Raising a lower bound a few Pauli strings at a time: one N–H σ bond and one N–N σ bond of the molecule O=C1NN1

The molecule CH₂N₂O (SMILES O=C1NN1, with its heavy atoms numbered from the left). Bond lengths in Å: N3–N4 1.51; N4–H6 1.01. We keep 4 electrons in 4 atom-centred combinations of RHF/6-31G orbitals, and freeze the other 26. They are 1 = sp(N4→H6), 2 = s(H6), 3 = sp(N3→N4), 4 = sp(N4→N3).

Let a_p and b_p remove an up and a down electron from orbital p, and E_pq = a_p†a_q + b_p†b_q. Then H = Σ h_pq E_pq + ½ Σ (pq|rs) (E_pq E_rs − δ_qr E_ps) is defined by these rounded integrals, with h_pq = h_qp and (pq|rs) = (qp|rs) = (rs|pq). Any others are set to zero. That can drop small repulsion integrals. With that and the rounding, this H is only a model of the active space. Energies are in millihartree.
h11 = −2402, h22 = −1616, h33 = −1736, h44 = −2241, h12 = −453, h13 = −64, h14 = −167, h23 = −30, h24 = −26, h34 = −342
(11|11) = 943, (11|22) = 525, (11|33) = 360, (11|44) = 739, (22|22) = 796, (22|33) = 257, (22|44) = 403, (33|33) = 830, (33|44) = 447, (44|44) = 831
(12|12) = 16, (14|14) = 78, (24|24) = 6, (34|34) = 11
(11|13) = 13, (11|14) = 14, (11|24) = 8, (11|34) = −16, (22|12) = 32, (22|13) = 8, (22|14) = 6, (22|24) = −11, (33|13) = −12, (33|14) = 32, (33|23) = −6, (33|24) = 14, (44|12) = −18, (44|13) = 8, (44|14) = 32, (44|24) = 18
(12|14) = 3, (13|14) = −5, (14|34) = 8

Number the spin orbitals so that c_p = a_p and c_(p+4) = b_p. The Jordan–Wigner transformation gives each a qubit, with c_j = Z_1⋯Z_(j−1)(X_j + iY_j)/2, so that its occupation is (1 − Z_j)/2. Then H is the average of this sum and its image under the exchange of up and down, j ↔ j + 4:
−4469.5 + 353.5 Z1 + 44 Z2 + 262.5 Z3 + 284 Z4 − 455 Y1Y2 − 455 X1X2 − 33 Y2Y3 − 33 X2X3 − 355.5 Y3Y4 − 355.5 X3X4 + 254.5 Z1Z2 + 180 Z1Z3 + 330.5 Z1Z4 + 235.75 Z1Z5 + 262.5 Z1Z6 + 180 Z1Z7 + 369.5 Z1Z8 − 4 Y1Y3 − 4 X1X3 + 128.5 Z2Z3 + 198.5 Z2Z4 + 199 Z2Z6 + 128.5 Z2Z7 + 201.5 Z2Z8 − 7 Y2Y4 − 7 X2X4 + 218 Z3Z4 + 207.5 Z3Z7 + 223.5 Z3Z8 + 207.75 Z4Z8 − 51.5 Y1Z2Y3 − 51.5 X1Z2X3 − 2 Y2Z3Y4 − 2 X2Z3X4 + 5.5 Z1Y3Y4 + 5.5 Z1X3X4 + 8 Z1Y7Y8 + 8 Z1X7X8 − 3 Y1Z3Y4 + 9 Y1Y2Z4 − 16 Y1Y2Z6 + 9 Y1Y2Z8 − 16 Y1Z2Y4 − 3 X1Z3X4 + 9 X1X2Z4 − 16 X1X2Z6 + 9 X1X2Z8 − 16 X1Z2X4 + 3 Y2Y3Z7 + 3 X2X3Z7 − 106 Y1Z2Z3Y4 − 106 X1Z2Z3X4 − 2.5 Z1Y2Z3Y4 − 2.5 Z1X2Z3X4 − 6.5 Y1Z2Y3Z5 − 6.5 X1Z2X3Z5 − 4 Z1Y6Z7Y8 − 4 Z1X6Z7X8 + 4 Y1Y2Y5Y6 + 8 Y1Y2X5X6 − 4 Y1Z2Y3Z6 + 6 Y1Z2Y3Z7 − 4 Y1Z2Y3Z8 + 4 X1X2X5X6 − 4 X1Z2X3Z6 + 6 X1Z2X3Z7 − 4 X1Z2X3Z8 + 5.5 Y2Z3Y4Z6 + 5.5 X2Z3X4Z6 − 7 Y2Z3Y4Z7 − 9 Y2Z3Y4Z8 − 7 X2Z3X4Z7 − 9 X2Z3X4Z8 + 2.75 Y3Y4Y7Y8 + 5.5 Y3Y4X7X8 + 2.75 X3X4X7X8 − 7 Y1Z2Z3Y4Z5 − 7 X1Z2Z3X4Z5 − 3 Y1Z2Z3Y4Z6 − 16 Y1Z2Z3Y4Z7 − 16 Y1Z2Z3Y4Z8 − 3 X1Z2Z3X4Z6 − 16 X1Z2Z3X4Z7 − 16 X1Z2Z3X4Z8 + 1.5 Y1Z2Z3Y4Y5Y6 + 1.5 X1Z2Z3X4Y5Y6 + 1.5 Y1Z2Z3Y4X5X6 + 4 Y1Z2Z3Y4Y7Y8 + 4 Y1Z2Z3Y4X7X8 + 1.5 X1Z2Z3X4X5X6 + 4 X1Z2Z3X4Y7Y8 + 4 X1Z2Z3X4X7X8 + 1.5 Y2Z3Y4Y6Z7Y8 + 3 Y2Z3Y4X6Z7X8 + 1.5 X2Z3X4X6Z7X8 − 2.5 Y1Z2Z3Y4Y5Z6Y7 − 2.5 X1Z2Z3X4Y5Z6Y7 − 2.5 Y1Z2Z3Y4X5Z6X7 − 2.5 X1Z2Z3X4X5Z6X7 + 19.5 Y1Z2Z3Y4Y5Z6Z7Y8 + 39 Y1Z2Z3Y4X5Z6Z7X8 + 19.5 X1Z2Z3X4X5Z6Z7X8

E₀ is the lowest energy of this finite-basis H for N↑ = 2 up and N↓ = 2 down electrons. ⟨H⟩ is linear in the moments, the expectation values of Pauli strings. As H is real, we can take the state to be real. Then strings with an odd number of Y's have moment zero, and so do those that change N↑ by an odd number. We also average the state over the exchange, so that images have the same moment. Minimizing ⟨H⟩ over all values of the moments that meet a chosen set of necessary conditions is a semidefinite program, and gives a lower bound (the moment or sum-of-squares hierarchy, or bootstrap).

The conditions that we impose are:
- Box bounds: every moment is within ±1.
- The square O†O has ⟨O†O⟩ ≥ 0 for every real combination O of the operators in a chosen basis, so that their moment matrix ⟨A†B⟩ is positive semidefinite. The basis can hold 1 and any string that is quadratic in the fermions: a single Z, or X or Y on each of two qubits with Z's between them, times i if it has one Y. The matrix has two blocks: mixed, for those that change N↑ by one, and same-spin, for the others. A moment enters the program when it first appears in H or in a condition, so a larger basis can bring new unknowns. So we test a candidate on the known part of its matrix, leaving out the operators whose products with it are new moments.
- Sum rules: ⟨(2N↑ − 4)P⟩ = ⟨(2N↓ − 4)P⟩ = 0 for every operator P that the basis can hold, where 2N↑ = 4 − Z1 − Z2 − Z3 − Z4 and 2N↓ = 4 − Z5 − Z6 − Z7 − Z8.

This H is small enough to diagonalize, so we do that first. To make a trial state, we take the main kets of the exact lowest state, and optimize and round their amplitudes. This trial state, which we don't normalize, gives an upper bound. Its kets give the qubits in order, with Z = 1 on 0 and Z = −1 on 1.
ψ = 100|10011010⟩ + 100|10101001⟩ + 89|10010110⟩ + 89|01101001⟩ + 85|01011010⟩ + 85|10100101⟩ + 83|10101010⟩ + 72|10011001⟩ + 69|01011001⟩ + 69|10010101⟩ + 64|01101010⟩ + 64|10100110⟩ + 51|01010110⟩ + 51|01100101⟩ + 45|01010101⟩ + 34|01100110⟩ − 10|10101100⟩ − 10|11001010⟩ − 7|10011100⟩ − 7|11001001⟩ − 5|01101100⟩ − 5|11000110⟩ − 4|01011100⟩ − 4|00111100⟩ − 4|11000101⟩ − 4|11000011⟩ − 4|00110011⟩
Its energy is U ≈ −6638.153. By the gap we mean U minus the lower bound, and by a gain or loss a rise or fall of the lower bound. We also use E₀ to judge our progress and decide when to stop.

We start with these operators in the basis:
Block same-spin: all but iY5X6, Y5Y6, iY5Z6X7, Y5Z6Y7, iY5Z6Z7X8, Y5Z6Z7Y8, X5X6, iX5Y6, X5Z6X7, iX5Z6Y7, X5Z6Z7X8, iX5Z6Z7Y8, iY6X7, Y6Y7, iY6Z7X8, Y6Z7Y8, X6X7, iX6Y7, X6Z7X8, iX6Z7Y8, iY7X8, Y7Y8, X7X8 and iX7Y8
The bound is then −6811.2.

At each step we look for single operators or small groups that would rule out the current minimizer, and shortlist them, mainly by cheap estimates that use ψ. We try each candidate by solving again, and keep the one that raises the bound most per operator. Those that we show or work through are picked afterwards: the winner, and a sample that favours large gains and violations. Choices are made before rounding, and ties or very near ties are broken arbitrarily. Gains, losses and computed bounds follow from the rounded gaps, so a very small gain or loss shows as zero. Moments, matrix entries, weights and other diagnostics are each rounded from unrounded values, so they can disagree in the last digits, or show as zero when small. Numbers are computed in floating point unless they are called proved. Proved bounds are rounded outwards, and the windows between them come from the printed numbers. By the minimizer we mean the optimal moments, taken near their analytic centre if they aren't unique.

The dual solution is a certificate: it writes ⟨H⟩ as the bound plus nonnegative terms, such as weighted squares. A term's slack is its value in ψ, so the slacks add up to the gap and show where the bound, or ψ, falls short. In a tight certificate, an operator's square can therefore have a large weight only if the operator nearly annihilates ψ. A certificate's split into squares isn't unique, so squares that we quote in different places can come from different splits.

Step 1. The gap is 173.0. We try 26 candidates, and show 9.
(a) The minimizer has ⟨Y1Y2X5X6⟩ = −1 (0.91 in ψ; coefficient 8 in ⟨H⟩, counting every term with this moment), ⟨Y1Y2⟩ = 0.95 and ⟨X1X2⟩ = 0.95. For O = Y1Z2Z3Z4Y5 + iY1Z2Z3Z4Z5X6 + iX2Z3Z4Y5,
⟨O†O⟩ = 3 − 2⟨X1X2⟩ − 2⟨Y1Y2⟩ + 2⟨Y1Y2X5X6⟩ = 3.00 − 1.90 − 1.90 − 2.00 = −2.80, against 1.0 in ψ.
Adding Y1Z2Z3Z4Y5, iY1Z2Z3Z4Z5X6 and iX2Z3Z4Y5 would constrain ⟨Y1Y2X5X6⟩, whose box-bound term has slack 15. They gain 14.3.
(b) The minimizer has ⟨Y1Z2Z3Y4Y5Y6⟩ = −1 (0.03 in ψ; coefficient 1.5 in ⟨H⟩), ⟨X1Z2Z3X4Y5Y6⟩ = −1 (0.03 in ψ; coefficient 1.5 in ⟨H⟩), ⟨Y1Z2Z3Y4X5Z6X7⟩ = 1 (0.01 in ψ; coefficient −2.5 in ⟨H⟩), ⟨Z1Z4⟩ = −0.02, ⟨Z1X2X3⟩ = 0.05 and ⟨X1Z2Z3X4X5Z6X7⟩ = 1. For O = Y1Y2 − X1Z2X3 + Y5Z6Z7Y8 + X5Z6Z7X8,
⟨O†O⟩ = 4 − 2⟨Z1X2X3⟩ + 2⟨Y1Z2Z3Y4Y5Y6⟩ + 2⟨X1Z2Z3X4Y5Y6⟩ − 2⟨Y1Z2Z3Y4X5Z6X7⟩ − 2⟨X1Z2Z3X4X5Z6X7⟩ − 2⟨Z1Z4⟩ = 4.00 (diagonal) − 8.06 (cross terms) = −4.06, against 4.0 in ψ.
Adding Y5Z6Z7Y8 and X5Z6Z7X8 would bring in 8 new moments, and constrain ⟨Y1Z2Z3Y4X5Z6Z7X8⟩, ⟨Y1Z2Z3Y4Y5Z6Z7Y8⟩, ⟨X1Z2Z3X4X5Z6Z7X8⟩, ⟨Y1Z2Z3Y4Y7Y8⟩ and 11 more, whose box-bound terms have slack 38 + 19 + 19 + 4 + 29 = 109. They gain 105.1, and separately they gain 68.8 and 68.8.
Gains from other candidates: Y5Z6Z7Y8 → 68.8; Y5Z6Z7Y8, X5Z6Z7X8 and Y7Y8 → 122.8; iX5Y6 → 2.3; X5Z6X7 → 4.7; X5Z6Z7X8 → 68.8; X5Z6Z7X8, Y7Y8 and X7X8 → 99.5; X6Z7X8 → 4.3.
We keep Y5Z6Z7Y8. The new certificate has Y5Z6Z7Y8 in the square of X1Z2Z3X4 − 0.69 iY2Z3X4 + 0.5 Y1Z2Z3Y4 + 0.22 Y5Z6Z7Y8 + …, with weight 87, and its cross terms with Y5Z6Z7Y8 supply all of the coefficient 39 of ⟨Y1Z2Z3Y4X5Z6Z7X8⟩ in ⟨H⟩.

Step 2. The gap is 104.2. We try 27 candidates, and show 10.
(a) The minimizer has ⟨X1Z2Z3X4X5X6⟩ = −1 (0.03 in ψ; coefficient 1.5 in ⟨H⟩), ⟨X1Z2Z3X4Y5Z6Y7⟩ = 1 (0.01 in ψ; coefficient −2.5 in ⟨H⟩), ⟨X1Z2Z3X4X5Z6X7⟩ = 1 (0.01 in ψ; coefficient −2.5 in ⟨H⟩), ⟨Z1Z3⟩ = 0.02 and ⟨Z1Y2Y3⟩ = 0.05. For O = X5Z6Z7X8 − 0.6 Y1Z2Y3 + 0.6 X1X2 − 0.6 X1Z2X3,
⟨O†O⟩ = 2.08 − 1.2⟨X1Z2Z3X4Y5Z6Y7⟩ + 1.2⟨X1Z2Z3X4X5X6⟩ − 1.2⟨X1Z2Z3X4X5Z6X7⟩ − 0.72⟨Z1Y2Y3⟩ − 0.72⟨Z1Z3⟩ = 2.08 − 1.20 − 1.20 − 1.20 − 0.04 − 0.01 = −1.57, against 2.1 in ψ.
Adding X5Z6Z7X8 would bring in 4 new moments, and constrain ⟨X1Z2Z3X4X5Z6Z7X8⟩, ⟨X1Z2Z3X4Y7Y8⟩, ⟨X1Z2Z3X4X7X8⟩, ⟨X1Z2Z3X4Y5Z6Y7⟩ and 3 more, whose box-bound terms have slack 19 + 4 + 4 + 2 + 6 = 35. It gains 36.3.
(b) The minimizer has ⟨Y3Y4Y7Y8⟩ = −1 (0.99 in ψ; coefficient 2.75 in ⟨H⟩) and ⟨Y3Y4⟩ = 0.96. For O = Y3Y4 + Y7Y8 − 1,
⟨O†O⟩ = 3 + 2⟨Y3Y4Y7Y8⟩ − 4⟨Y3Y4⟩ = 3.00 − 2.00 − 3.84 = −2.84, against 1.1 in ψ.
Adding Y7Y8 would bring in 8 new moments, and constrain ⟨Y3Y4X7X8⟩, ⟨Y3Y4Y7Y8⟩ and ⟨X1Z2Z3X4Y7Y8⟩, whose box-bound terms have slack 11 + 5 + 4 = 20. It gains 21.3.
Gains from other candidates: iY5X6 → 1.7; Y5Y6 → 24.6; Y5Z6Y7 → 2.4; X5Z6X7 → 2.3; iY7X8 → 1.3; Y1Z2Z3Z4Y5, iY1Z2Z3Z4Z5X6 and iX2Z3Z4Y5 → 14.1; Y1Z2Z3Z4Y5, iY1Z2Z3Z4Z5X6 and X2Z3Z4Z5X6 → 14.1; Y1Z2Z3Z4Y5, iX2Z3Z4Y5 and X2Z3Z4Z5X6 → 14.1.
We keep X5Z6Z7X8.

Step 3. The gap is 67.9. We try 27 candidates, and show 9.
(a) The minimizer has ⟨Y1Y2Y5Y6⟩ = −1 (0.91 in ψ; coefficient 4 in ⟨H⟩) and ⟨Y1Y2⟩ = 0.94. For O = Y1Y2 + Y5Y6 − 1,
⟨O†O⟩ = 3 + 2⟨Y1Y2Y5Y6⟩ − 4⟨Y1Y2⟩ = 3.00 − 2.00 − 3.76 = −2.76, against 1.0 in ψ.
Adding Y5Y6 would bring in 8 new moments, and constrain ⟨Y1Y2X5X6⟩ and ⟨Y1Y2Y5Y6⟩, whose box-bound terms have slack 15 + 8 = 23. It gains 23.6.
(b) The minimizer has ⟨Y1Y2X5X6⟩ = −1 (0.91 in ψ; coefficient 8 in ⟨H⟩) and ⟨X1X2⟩ = 0.94. For O = iY1Z2Z3Z4Z5X6 + iX2Z3Z4Y5 − X2Z3Z4Z5X6,
⟨O†O⟩ = 3 + 2⟨Y1Y2X5X6⟩ − 2⟨Y1Y2⟩ − 2⟨X1X2⟩ = 3.00 − 2.00 − 1.88 − 1.88 = −2.76, against 1.0 in ψ.
Adding iY1Z2Z3Z4Z5X6, iX2Z3Z4Y5 and X2Z3Z4Z5X6 would constrain ⟨Y1Y2X5X6⟩, whose box-bound term has slack 15. They gain 14.1.
Gains from other candidates: iY5X6 → 1.7; X5X6 → 23.6; iX5Z6Y7 → 0.3; X6Z7X8 → 4.5; iY7X8 → 1.4; Y7Y8 → 17.7; Y1Z2Z3Z4Y5, iY1Z2Z3Z4Z5X6 and iX2Z3Z4Y5 → 14.1.
We keep Y5Y6. To see why Y5Y6 and the constant go together, note that Y5Y6|10010110⟩ = |10011010⟩. These kets have amplitudes 89 and 100 in ψ, so they cancel in Y5Y6 − 0.89. Its square averages to 0.11 in ψ, against 1.0 for Y5Y6 alone. The new certificate has Y5Y6 in the square of Z3 − 0.48 Y5Y6 − 0.31 X1X2 + 0.8 + …, with weight 27, and its cross terms with Y5Y6 supply all of the coefficient 8 of ⟨Y1Y2X5X6⟩ in ⟨H⟩.

In tables, O combines the new operators, and perhaps some already in the basis, so that its square has a negative average at the minimizer.

Step 4. The gap is 44.3. We try 26 candidates, and show 7.
The off-diagonal moments that lower the minimizer's energy most, relative to ψ, are ⟨Y3Y4X7X8⟩ = −1 (0.99 in ψ; coefficient 5.5 in ⟨H⟩), ⟨X1X2X5X6⟩ = −1 (0.91 in ψ; coefficient 4 in ⟨H⟩) and ⟨Y3Y4Y7Y8⟩ = −1 (0.99 in ψ; coefficient 2.75 in ⟨H⟩).
add | O | ⟨O†O⟩ | in ψ | gain
iY5X6 | Z5 + 0.9 Y3Y4 − 0.9 iY5X6 − 0.5 X1X2 − 0.3 Z2 | −0.15 | 0.090 | 0.8
iX5Z6Y7 | X1Z2Z3X4 + X5Z6Z7X8 + 0.9 Y2Y3 − 0.9 iX5Z6Y7 + 0.3 Y1Z2Y3 | −0.078 | 0.18 | 0.0
Y7Y8 | Y3Y4 + Y7Y8 − 1 | −2.8 | 1.1 | 16.4
X7X8 | Y3Y4 + X7X8 − 1 | −2.8 | 1.1 | 16.3
Y3Z4Z5Z6Y7, iX4Z5Z6Y7, X4Z5Z6Z7X8 | Y3Z4Z5Z6Y7 + iX4Z5Z6Y7 − X4Z5Z6Z7X8 | −2.8 | 1.1 | 10.0
iY3Z4Z5Z6Z7X8, iX4Z5Z6Y7, X4Z5Z6Z7X8 | iY3Z4Z5Z6Z7X8 + iX4Z5Z6Y7 − X4Z5Z6Z7X8 | −2.8 | 1.1 | 10.0
X3Z4Z5Z6X7, iY4Z5Z6X7, Y4Z5Z6Z7Y8 | X3Z4Z5Z6X7 − iY4Z5Z6X7 − Y4Z5Z6Z7Y8 | −2.8 | 1.1 | 10.0
We keep Y7Y8. Note that Y7Y8|10101010⟩ = |10101001⟩. These kets have amplitudes 83 and 100 in ψ, so they cancel in Y7Y8 − 0.83. Its square averages to 0.092 in ψ, against 1.0 for Y7Y8 alone. The new certificate has Y7Y8 in the square of Z2 + 0.85 Z4 + 0.8 Z3 − 0.54 Y7Y8 + 0.77 + …, with weight 13.

Step 5. The gap is 27.94. We try 25 candidates, and show 6.
Terms with most slack, taking at most one from each block: 4.0(1 + ⟨X1X2X5X6⟩) has 8; 2.8(1 + ⟨X3X4X7X8⟩) has 5; the square of X1Z2Z3X4 + 0.99 Y1Z2Z3Y4 + 0.73 iX2Z3Y4 − 0.6 iY2Z3X4 + … with weight 45 has 3.8.
Off the diagonal, the energy is lowered most by ⟨X1X2X5X6⟩ = −1 (0.91 in ψ; coefficient 4 in ⟨H⟩), ⟨X3X4X7X8⟩ = −1 (0.99 in ψ; coefficient 2.75 in ⟨H⟩) and ⟨Y2Z3Y4X6Z7X8⟩ = −1 (0.01 in ψ; coefficient 3 in ⟨H⟩).
add | O | ⟨O†O⟩ | in ψ | gain
X5X6 | X1X2 + X5X6 − 1 | −2.7 | 1.0 | 7.30
Y6Z7Y8, X6Z7X8 | Y2Z3Y4 + X2Z3X4 + Y6Z7Y8 + X6Z7X8 | −4.1 | 4.1 | 5.50
X7X8 | X3X4 + X7X8 − 1 | −2.8 | 1.1 | 5.14
iX1Z2Z3Z4Y5, X1Z2Z3Z4Z5X6, Y2Z3Z4Y5 | iX1Z2Z3Z4Y5 − X1Z2Z3Z4Z5X6 + Y2Z3Z4Y5 | −2.7 | 1.0 | 7.01
iX1Z2Z3Z4Y5, X1Z2Z3Z4Z5X6, iY2Z3Z4Z5X6 | iX1Z2Z3Z4Y5 − X1Z2Z3Z4Z5X6 + iY2Z3Z4Z5X6 | −2.7 | 1.0 | 7.01
iX3Z4Z5Z6Y7, Y4Z5Z6Y7, iY4Z5Z6Z7X8 | iX3Z4Z5Z6Y7 + Y4Z5Z6Y7 + iY4Z5Z6Z7X8 | −2.8 | 1.1 | 5.03
We keep X5X6. Note that X5X6|10010110⟩ = |10011010⟩. These kets have amplitudes 89 and 100 in ψ, so they cancel in X5X6 − 0.89. Its square averages to 0.11 in ψ, against 1.0 for X5X6 alone. The new certificate has X5X6 in the square of Z2 + X5X6 + 0.84 X1X2 − 1.82 + …, with weight 2.4, and its cross terms with X5X6 supply all of the coefficient 4 of ⟨X1X2X5X6⟩ in ⟨H⟩.

Step 6. The gap is 20.64. We try 24 candidates, and show 6.
Terms with most slack: 2.8(1 + ⟨X3X4X7X8⟩) has 5; the square of X1Z2Z3X4 + 0.99 Y1Z2Z3Y4 + 0.69 iX2Z3Y4 − 0.64 iY2Z3X4 + … with weight 45 has 3.8.
Off the diagonal, the energy is lowered most by ⟨X3X4X7X8⟩ = −1 (0.99 in ψ; coefficient 2.75 in ⟨H⟩), ⟨Y2Z3Y4X6Z7X8⟩ = −1 (0.01 in ψ; coefficient 3 in ⟨H⟩) and ⟨X1Z2Z3X4X5Z6Z7X8⟩ = −0.16 (−0.02 in ψ; coefficient 19.5 in ⟨H⟩).
add | O | ⟨O†O⟩ | in ψ | gain
Y6Z7Y8 | Y2Z3Y4 + Y6Z7Y8 + 0.6 iY2X3 + 0.6 X2Z3X4 | −1.7 | 1.6 | 3.88
Y6Z7Y8, X6Z7X8 | Y2Z3Y4 + X2Z3X4 + Y6Z7Y8 + X6Z7X8 | −4.1 | 4.1 | 5.46
X7X8 | X3X4 + X7X8 − 1 | −2.8 | 1.1 | 5.13
iX3Z4Z5Z6Y7, X3Z4Z5Z6Z7X8, Y4Z5Z6Y7 | iX3Z4Z5Z6Y7 − X3Z4Z5Z6Z7X8 + Y4Z5Z6Y7 | −2.8 | 1.1 | 5.03
iX3Z4Z5Z6Y7, X3Z4Z5Z6Z7X8, iY4Z5Z6Z7X8 | iX3Z4Z5Z6Y7 − X3Z4Z5Z6Z7X8 + iY4Z5Z6Z7X8 | −2.8 | 1.1 | 5.03
X3Z4Z5Z6Z7X8, Y4Z5Z6Y7, iY4Z5Z6Z7X8 | X3Z4Z5Z6Z7X8 − Y4Z5Z6Y7 − iY4Z5Z6Z7X8 | −2.8 | 1.1 | 5.03
We keep X7X8.

Step 7. The gap is 15.51. We try 23 candidates, and show 7.
add | O | ⟨O†O⟩ | in ψ | gain
Y6Z7Y8 | X2Z3X4 + Y6Z7Y8 + 0.6 Y2Z3Y4 − 0.6 iX2Y3 | −1.7 | 1.6 | 3.88
Y6Z7Y8, X6Z7X8 | Y2Z3Y4 + X2Z3X4 + Y6Z7Y8 + X6Z7X8 | −4.1 | 4.1 | 5.45
X6Z7X8 | X2Z3X4 + X6Z7X8 + 0.6 Y2Z3Y4 − 0.6 iX2Y3 | −1.7 | 1.6 | 3.88
Y2Z3Z4Z5Y6, iY3Z4Z5Z6Z7X8, X4Z5Z6Z7X8 | X4Z5Z6Z7X8 − 0.7 Y2Z3Z4Z5Y6 − 0.7 iY3Z4Z5Z6Z7X8 | −0.76 | 0.65 | 2.12
Y2Z3Z4Z5Z6Y7, iY2Z3Z4Z5Z6Z7X8, iX4Z5Y6 | iY2Z3Z4Z5Z6Z7X8 + 0.7 Y2Z3Z4Z5Z6Y7 + 0.7 iX4Z5Y6 | −0.76 | 0.65 | 2.12
X2Z3Z4Z5X6, iY4Z5Z6X7, Y4Z5Z6Z7Y8 | Y4Z5Z6Z7Y8 − 0.7 X2Z3Z4Z5X6 + 0.7 iY4Z5Z6X7 | −0.76 | 0.65 | 2.12
X2Z3Z4Z5Z6X7, iX2Z3Z4Z5Z6Z7Y8, iY4Z5X6 | iX2Z3Z4Z5Z6Z7Y8 − 0.7 X2Z3Z4Z5Z6X7 + 0.7 iY4Z5X6 | −0.76 | 0.65 | 2.12
We keep Y6Z7Y8.

If a square averages to −v at the minimizer, forcing it up to zero should raise the bound by about kv²/2, where k is its stiffness. A new operator often gains more than that, since it allows other squares too. One extra solve gives the stiffness of every square: 1/k = gᵀ(∇²Φ)⁻¹g, where g is the gradient of that average with respect to the independent moments, and Φ = −μ Σ log det is the interior-point solver's barrier, summed over the blocks and scalar inequalities, at the central path's point with μ = gap/200. These estimates can be a poor guide, so we leave them out at steps where box bounds account for much of the gap, and out of a step's table, or its set of worked examples, if that has an estimate far above the gap.

Step 8. The gap is 11.63. We try 23 candidates, and show 8.
Terms with most slack: the square of X1Z2Z3X4 + 0.99 Y1Z2Z3Y4 + 0.68 iX2Z3Y4 − 0.65 iY2Z3X4 + … with weight 44 has 3.8; 1.5(1 + ⟨X2Z3X4X6Z7X8⟩) has 1.5.
Off the diagonal, the energy is lowered most by ⟨X1Z2Z3X4X5Z6Z7X8⟩ = −0.20 (−0.02 in ψ; coefficient 19.5 in ⟨H⟩), ⟨Y1Z2Z3Y4Y5Z6Z7Y8⟩ = −0.20 (−0.02 in ψ; coefficient 19.5 in ⟨H⟩), ⟨X2Z3X4X6Z7X8⟩ = −1 (0.01 in ψ; coefficient 1.5 in ⟨H⟩) and ⟨Y3Y4X7X8⟩ = 0.83 (0.99 in ψ; coefficient 5.5 in ⟨H⟩).
add | lowest eigenvector of the enlarged matrix | eigenvalue −v | eigenvector's square in ψ | k | kv²/2 | gain
X5Z6X7 | 0.5 Y2Z3Y4 + 0.4 Y6Z7Y8 + 0.4 X5Z6X7 + 0.4 iX1Z2Z3Y4 + … | −0.011 | 0.036 | 130 | 0.01 | 0.06
iX5Z6Z7Y8 | 0.6 Y6Z7Y8 + 0.6 iX5Z6Z7Y8 + 0.3 X2Z3X4 + 0.3 Y2Z3Y4 + … | −0.019 | 0.054 | 85 | 0.02 | 0.03
X6Z7X8 | 0.7 X2Z3X4 + 0.5 X6Z7X8 − 0.3 iY1Z2Z3X4 − 0.3 iX2Y3 + … | −0.49 | 0.32 | 66 | 7.9 | 1.57
iX2Z3Z4Z5Y6, X3Z4Z5Z6Z7X8, iY4Z5Z6Z7X8 | 0.7 iY4Z5Z6Z7X8 + 0.5 iX2Z3Z4Z5Y6 − 0.5 X3Z4Z5Z6Z7X8 | −0.38 | 0.35 | 77 | 5.6 | 1.06
iX2Z3Z4Z5Y6, Y4Z5Z6Y7, iY4Z5Z6Z7X8 | 0.7 iY4Z5Z6Z7X8 + 0.5 iX2Z3Z4Z5Y6 + 0.5 Y4Z5Z6Y7 | −0.38 | 0.35 | 77 | 5.6 | 1.06
iX2Z3Z4Z5Z6Y7, X2Z3Z4Z5Z6Z7X8, Y4Z5Y6 | 0.7 X2Z3Z4Z5Z6Z7X8 − 0.5 Y4Z5Y6 − 0.5 iX2Z3Z4Z5Z6Y7 | −0.38 | 0.35 | 77 | 5.6 | 1.06
X2Z3Z4Z5Z6Z7X8, iX3Z4Z5Y6, Y4Z5Y6 | 0.7 Y4Z5Y6 − 0.5 X2Z3Z4Z5Z6Z7X8 + 0.5 iX3Z4Z5Y6 | −0.38 | 0.35 | 77 | 5.6 | 1.06
X2Z3Z4Z5Z6Z7X8, iY4X5, Y4Z5Y6 | 0.7 Y4Z5Y6 − 0.5 X2Z3Z4Z5Z6Z7X8 + 0.5 iY4X5 | −0.37 | 0.37 | 75 | 5.1 | 0.96
We keep X6Z7X8.

Step 9. The gap is 10.06. We try 28 candidates, and show 7.
Gains from some candidates: iY5X6 → 0.00; Y5Z6Y7 → 0.07; iY5Z6Z7X8 → 0.00; iY5Z6Z7X8, iY6X7 and iX6Y7 → 0.03; iX5Y6 → 0.00; X5Z6X7 → 0.07; Y6Y7 → 0.02.
A larger group can help where its members can't. So when progress is slow, we may also add many of a block's operators at once, and repeatedly drop those that the certificate needs least. Of the groups along the way that are small enough for one step (never over 14) and keep over 15% of the gain that the pruning starts with, we take the one that gains most per operator. Blocks that lack fewer than four operators are left out. A dash means that the operators added gain too little to be worth pruning, or that pruning left no such group. In block mixed the pruning starts from only 40 of the missing operators.
block | missing operators | gain from all | group left by pruning | its gain | per operator
same-spin | 16 | 0.07 | – | – | –
mixed | 64 | 5.56 | X1Z2Z3Z4X5, iX1Z2Z3Z4Z5Y6, iY2Z3Z4X5, Y2Z3Z4Z5Y6 | 1.04 | 0.26
We keep X1Z2Z3Z4X5, iX1Z2Z3Z4Z5Y6, iY2Z3Z4X5 and Y2Z3Z4Z5Y6.

Step 10. The gap is 9.02. We try 48 candidates, and show 6.
Gains from some candidates: X5Z6X7 → 0.08; Y6Y7 → 0.03; iY1Z2Z3Z4X5, Y1Z2Z3Z4Z5Y6 and X2Z3Z4Z5X6 → 0.40; X1Z2Z3Z4Z5X6 and iY2Z3Z4Z5X6 → 0.38; X1Z2Z3Z4Z5X6, iY2Z3Z4Z5X6 and iX2Z3Z4Z5Y6 → 0.50; iY2Z3Z4Z5X6, X2Z3Z4X5 and iX2Z3Z4Z5Y6 → 0.50.
We again add many operators at once and prune them. In block mixed the pruning starts from only 40 of the missing operators.
block | missing operators | gain from all | group left by pruning | its gain | per operator
same-spin | 16 | 0.12 | – | – | –
mixed | 60 | 4.52 | iY3Z4Z5Z6Z7X8, iX3Z4Z5Z6Z7Y8, iY4Z5Z6X7, iX4Z5Z6Y7, X4Z5Z6Z7X8 | 1.02 | 0.20
We keep iY3Z4Z5Z6Z7X8, iX3Z4Z5Z6Z7Y8, iY4Z5Z6X7, iX4Z5Z6Y7 and X4Z5Z6Z7X8.

Step 11. The gap is 8.00. We try 48 candidates, and show 5.
Off the diagonal, the energy is lowered most by ⟨Y1Z2Z3Y4Y5Z6Z7Y8⟩ = −0.18 (−0.02 in ψ; coefficient 19.5 in ⟨H⟩), ⟨X1Z2Z3X4X5Z6Z7X8⟩ = −0.18 (−0.02 in ψ; coefficient 19.5 in ⟨H⟩), ⟨Y2Z3Y4Y6Z7Y8⟩ = −0.19 (0.01 in ψ; coefficient 1.5 in ⟨H⟩) and ⟨X2Z3X4X6Z7X8⟩ = −0.19 (0.01 in ψ; coefficient 1.5 in ⟨H⟩).
Gains from some candidates: iX5Z6Z7Y8 → 0.06; iY7X8 → 0.22; iX1Z2Z3Z4Z5Z6Y7 and X1Z2Z3Z4Z5Z6Z7X8 → 0.07; X1Z2Z3Z4Z5Z6Z7X8 and Y4Y5 → 0.04; Y3Z4Z5Z6Y7 → 0.22.
We again add many operators at once and prune them. In block mixed the pruning starts from only 40 of the missing operators.
block | missing operators | gain from all | group left by pruning | its gain | per operator
same-spin | 16 | 0.31 | – | – | –
mixed | 55 | 3.50 | iY1Z2Z3Z4Z5X6, X1Z2Z3Z4Z5X6, iY2Z3Z4Z5X6, iX2Z3Z4Z5Y6, Y4Z5Z6Z7Y8 | 0.77 | 0.15
We keep iY7X8.

Step 12. The gap is 7.78. We try 50 candidates, and show 8.
Terms with most slack: the square of Y1Z2Z3Y4 + X1Z2Z3X4 + 0.67 iX2Z3Y4 − 0.67 iY2Z3X4 + … with weight 46 has 3.6.
add | eigenvector | −v | in ψ | k | kv²/2 | gain
iY5Z6X7 | 0.5 X1Z2Z3X4 − 0.4 iY2Z3X4 + 0.4 Y5Z6Z7Y8 + 0.3 iY5Z6X7 + … | −0.0057 | 0.026 | 100 | <0.01 | 0.01
X5Z6X7 | 0.5 Y6Z7Y8 + 0.4 Y2Z3Y4 + 0.4 X5Z6X7 + 0.4 iX1Z2Z3Y4 + … | −0.013 | 0.045 | 81 | 0.01 | 0.06
iX5Z6Z7Y8 | 0.5 iX5Z6Z7Y8 + 0.5 Y6Z7Y8 + 0.4 iX2Y3 + 0.3 Y1Z2Y3 + … | −0.018 | 0.039 | 110 | 0.02 | 0.03
iX6Y7 | 0.4 iX1Z2Z3Y4 + 0.4 iX6Y7 − 0.3 X6Z7X8 − 0.3 X2Z3X4 + … | −0.0057 | 0.040 | 220 | <0.01 | 0.01
iX7Y8 | 0.6 iX7Y8 + 0.6 iX3Y4 + 0.3 iY3X4 + 0.2 iY7X8 + … | −0.0053 | 0.0018 | 1500 | 0.02 | 0.02
iY1Z2Z3Z4X5, Y2Z3Z4Y5, iX2Z3Z4Y5 | 0.7 iY2Z3Z4X5 + 0.4 iX4Z5Z6Y7 − 0.4 X4Z5Z6Z7X8 − 0.3 X1Z2Z3Z4X5 + … | −0.017 | 0.0043 | 460 | 0.07 | 0.52
Y1Z2Z3Z4Y5, iY1Z2Z3Z4Z5X6, Y1Z2Z3Z4Z5Y6 | 0.5 iY1Z2Z3Z4Z5X6 + 0.5 Y1Z2Z3Z4Y5 − 0.4 X4Z5Z6Z7X8 − 0.4 iY4Z5Z6X7 + … | −0.021 | 0.0059 | 60 | 0.01 | 0.62
iY1Z2Z3Z4Z5X6, iX2Z3Z4Z5Y6 | 0.6 iX1Z2Z3Z4Z5Y6 + 0.5 iY3Z4Z5Z6Z7X8 − 0.4 X4Z5Z6Z7X8 + 0.4 Y2Z3Z4Z5Y6 + … | −0.0080 | 0.0069 | 430 | 0.01 | 0.04
We keep Y1Z2Z3Z4Y5, iY1Z2Z3Z4Z5X6 and Y1Z2Z3Z4Z5Y6. Note that Y1Z2Z3Z4Y5|10010110⟩ = −iY1Z2Z3Z4Z5X6|10011010⟩. These kets have amplitudes 89 and 100 in ψ, so they cancel in Y1Z2Z3Z4Y5 + 0.89 iY1Z2Z3Z4Z5X6. Its square averages to 0.11 in ψ, against 1.0 for Y1Z2Z3Z4Y5 alone. The new certificate has Y1Z2Z3Z4Y5 in the square of X1Z2Z3Z4X5 − 0.88 iY2Z3Z4X5 − 0.66 Y1Z2Z3Z4Y5 − 0.58 iY1Z2Z3Z4Z5X6 + …, with weight 4.9.

With 21 operators added, the bound is −6645.31 and the gap is 7.16. We stop here to keep the program small.

Gains from completing one block: same-spin → 0.19; mixed → 3.30.
Putting every allowed operator into the basis would leave a gap of 1.793.

A cheaper search takes the candidate with the highest score per operator at each step, without trying the others. Let −v be the lowest eigenvalue that the candidate's block would have at the minimizer, and s the average in ψ of that eigenvector's square. From the same start, each score picks up to 17 operators, and stops sooner if it finds no candidate that fits. These are its picks, and the gap after each:
By the violation v: Y5Z6Z7Y8 → 104.2; X5Z6Z7X8 → 67.9; Y7Y8 → 50.2; X5X6 → 28.02; X7X8 → 22.80; Y5Y6 → 15.51; Y6Z7Y8 → 11.63; X6Z7X8 → 10.06; Y5Z6Y7 → 9.99; X5Z6X7 → 9.99; Y6Y7 and X6X7 → 9.99.
By the relative violation v/(v + s): iY5X6 → 170.7; X5X6 → 145.4; Y5Y6 → 134.9; X7X8 → 111.1; Y7Y8 → 97.6; Y5Z6Z7Y8 → 40.9; X5Z6Z7X8 → 15.50; X6Z7X8 → 11.63; Y6Z7Y8 → 10.06; Y5Z6Y7 → 9.99; X5Z6X7 → 9.99; Y6Y7 and X6X7 → 9.99.
By their product v²/(v + s): Y5Z6Z7Y8 → 104.2; X5Z6Z7X8 → 67.9; Y7Y8 → 50.2; X5X6 → 28.02; X7X8 → 22.80; Y5Y6 → 15.51; Y6Z7Y8 → 11.63; X6Z7X8 → 10.06; Y5Z6Y7 → 9.99; X5Z6X7 → 9.99; Y6Y7 and X6X7 → 9.99.
The search above, which also added many operators at once and pruned them, left 8.00 after 17 operators.

The sum-of-squares certificate for the conditions that we chose, rounded to rational numbers and verified in exact arithmetic, proves E₀ ≥ −6645.32. These are some of its main squares:
weight | operator | slack
415 | Z3 + 0.41 Z2 + 0.39 Z4 + 0.31 Z7 + … | 0.7
261 | Z2 − 0.53 iX1Y2 + 0.51 iY1X2 + 0.23 Z6 + … | 0.9
156 | Z4 − 0.48 iX3Y4 + 0.47 iY3X4 + 0.23 iY1Z2Z3X4 + … | 0.8
48 | Y1Z2Z3Y4 + 0.96 X1Z2Z3X4 + 0.71 iX2Z3Y4 − 0.66 iY2Z3X4 + … | 3.4
29 | iX1Y2 + iY1X2 − 0.39 iY3X4 − 0.37 iX3Y4 + … | 0.3
24 | X4Z5Z6Z7X8 − 0.55 iY3Z4Z5Z6Z7X8 − 0.49 iX4Z5Z6Y7 + 0.28 iY4Z5Z6X7 + … | 0.1
Note that Z2|01101001⟩ = iX1Y2|10101001⟩. These kets have amplitudes 89 and 100 in ψ, so they cancel in Z2 − 0.89 iX1Y2. Its square averages to 0.11 in ψ, against 1.0 for Z2 alone.

With the trial state, we have proved −6645.32 ≤ E₀ ≤ −6638.15, a window of 7.17. Our earlier diagonalization gave E₀ ≈ −6638.63, so the lower bound is off by 6.69 and the upper by 0.48.